Freezing one spin at a time: a lower bound for a 12-site piece of the triangular lattice in the Hubbard model

The sites, with one orbital each, lie on a triangular grid:

   1   2       3
 4   5   6   7   8
       9  10
    11  12

The 20 nearest-neighbour bonds are 1–2, 4–5–6–7–8, 9–10, 11–12, 1–4, 1–5, 2–5, 2–6, 3–7, 3–8, 5–9, 6–9, 6–10, 7–10, 9–11, 9–12 and 10–12. The Hamiltonian is H = −t Σ hᵢⱼ + U Σ nᵢ↑nᵢ↓, where hᵢⱼ = Σσ (c†ᵢσ cⱼσ + h.c.) hops along a bond. Here t = 1 and U = 6, so energies are in units of t.

We bound E₀, the lowest energy of this finite lattice model with six electrons, from below using only 12×12 matrices.

Bounds are rounded outwards (lower ones down, upper ones up), unless marked “about”. Gaps and percentages come from the printed numbers.

The one-electron levels are −3.838, −2.426, −2.018, −0.824, −0.086, 0.291, 0.862, 1, 1.285, 1.679, 1.926 and 2.149, so six free electrons close a shell below a gap of 1.194. Minimizing the one-body part and the interaction separately gives about −16.56. From above, the best determinant found, which breaks spin symmetry with |n↑ − n↓| up to 0.35, gives −12.041 and a Lanczos vector of spin 0 over 48,400 determinants gives E₀ ≤ −13.759, a correlation energy of 1.718.

Every multiplet has a state with three electrons of each spin. Write H = H↑ + H↓, where H↑ has the up spins' one-body terms and half of the interaction. The down electrons don't move in H↑ (a Falicov–Kimball model), so its minimum is found by freezing them on three sites, raising those by 3, and filling the lowest three levels. H↓ has the same minimum. There are 220 patterns, in 175 symmetry classes, and all were bounded in interval arithmetic in <0.01 s. These are the lowest eight and the highest two. A bond is cut if just one of its ends holds a frozen electron.

frozen on | equivalent patterns | bonds cut | moving electrons there | energy ≥
{4, 11, 12} | 1 | 5 | 0.13 | −7.3799
{3, 4, 8} | 1 | 4 | 0.11 | −7.3733
{1, 4, 11} | 1 | 5 | 0.14 | −7.3669
{4, 6, 11} | 1 | 9 | 0.17 | −7.3656
{3, 4, 11} | 2 | 6 | 0.15 | −7.3485
{2, 11, 12} | 1 | 6 | 0.13 | −7.3381
{2, 4, 11} | 1 | 7 | 0.18 | −7.3356
{2, 6, 11} | 1 | 8 | 0.18 | −7.2981
{1, 5, 7} | 1 | 10 | 0.33 | −6.4857
{5, 7, 9} | 1 | 12 | 0.37 | −6.4040

With {4, 11, 12} frozen, the filled levels are −3.650, −2.218 and −1.512, and the next is −0.085. Before rounding, the filled levels add up to the table's first energy, so E₀ ≥ 2×(−7.3799) = −14.7598. That closes 64% of the distance from −16.56 to the upper bound and leaves 58% of the correlation energy.

Nothing yet makes the frozen and the moving electrons share one density, as the two spins do at Sᶻ = 0 in any multiplet. Adding Σ wᵢ(nᵢ↑ − nᵢ↓) to H↑ and subtracting it from H↓ leaves H unchanged, and keeps the halves mirror images. A moving electron now pays wᵢ and a frozen one −wᵢ. The table gives mean densities per spin and site for the pattern above, each rounded on its own, and tuned values of w, with w₁ = 0.

equivalent sites | frozen | moving | trial state | w
1 | 0 | 0.33 | 0.25 | 0
2 | 0 | 0.28 | 0.22 | −0.14
3, 8 | 0 | 0.32 | 0.27 | −0.14
4 | 1 | 0.04 | 0.19 | −0.27
5 | 0 | 0.33 | 0.28 | 0.12
6 | 0 | 0.25 | 0.22 | −0.01
7 | 0 | 0.36 | 0.32 | 0.11
9 | 0 | 0.35 | 0.28 | 0.08
10 | 0 | 0.33 | 0.23 | −0.09
11 | 1 | 0.03 | 0.22 | −0.25
12 | 1 | 0.06 | 0.26 | −0.04

lowest patterns now | bonds cut | filled levels' sum ≥ | Σw over the pattern | energy ≥
{1, 4, 5} | 4 | −7.1958 | −0.15 | −7.0458
{1, 6, 10} | 10 | −7.1457 | −0.1 | −7.0457
{2, 6, 10} | 8 | −7.2836 | −0.24 | −7.0436
{5, 6, 9} | 9 | −6.8532 | 0.19 | −7.0432
{3, 7, 8} | 2 | −7.2104 | −0.17 | −7.0404
{5, 6, 10} | 10 | −7.0183 | 0.02 | −7.0383

So E₀ ≥ 2×(−7.0458) = −14.0916, and the gap shrinks by 67%, to 19% of the correlation energy. For other U and electron numbers N the same steps give:

U | N | a lowest pattern at w = 0 | bonds cut | E₀ ≥ | with tuned w | E₀ ≤ (determinant)
−4 | 6 | {5, 7, 9} | 12 | −22.027 | −21.464 | −19.971
0.5 | 6 | {2, 4, 11} | 7 | −16.312 | −16.204 | −16.168
2 | 6 | {4, 6, 11} | 9 | −15.704 | −15.309 | −14.994
4 | 6 | {4, 6, 11} | 9 | −15.134 | −14.528 | −13.446
8 | 6 | {3, 4, 8} | 4 | −14.565 | −13.846 | −11.003
16 | 6 | {3, 4, 8} | 4 | −14.235 | −13.395 | −9.137
6 | 2 | {3} | 2 | −7.651 | −7.240 | −6.931
6 | 4 | {3, 8} | 2 | −12.363 | −11.549 | −10.667
6 | 8 | {2, 4, 10, 11} | 11 | −14.315 | −13.843 | −11.106
6 | 10 | {1, 3, 6, 9, 12} | 14 | −11.860 | −11.792 | −8.811
6 | 12 | {1, 3, 5, 6, 10, 11} | 15 | −7.973 | −7.688 | −4.829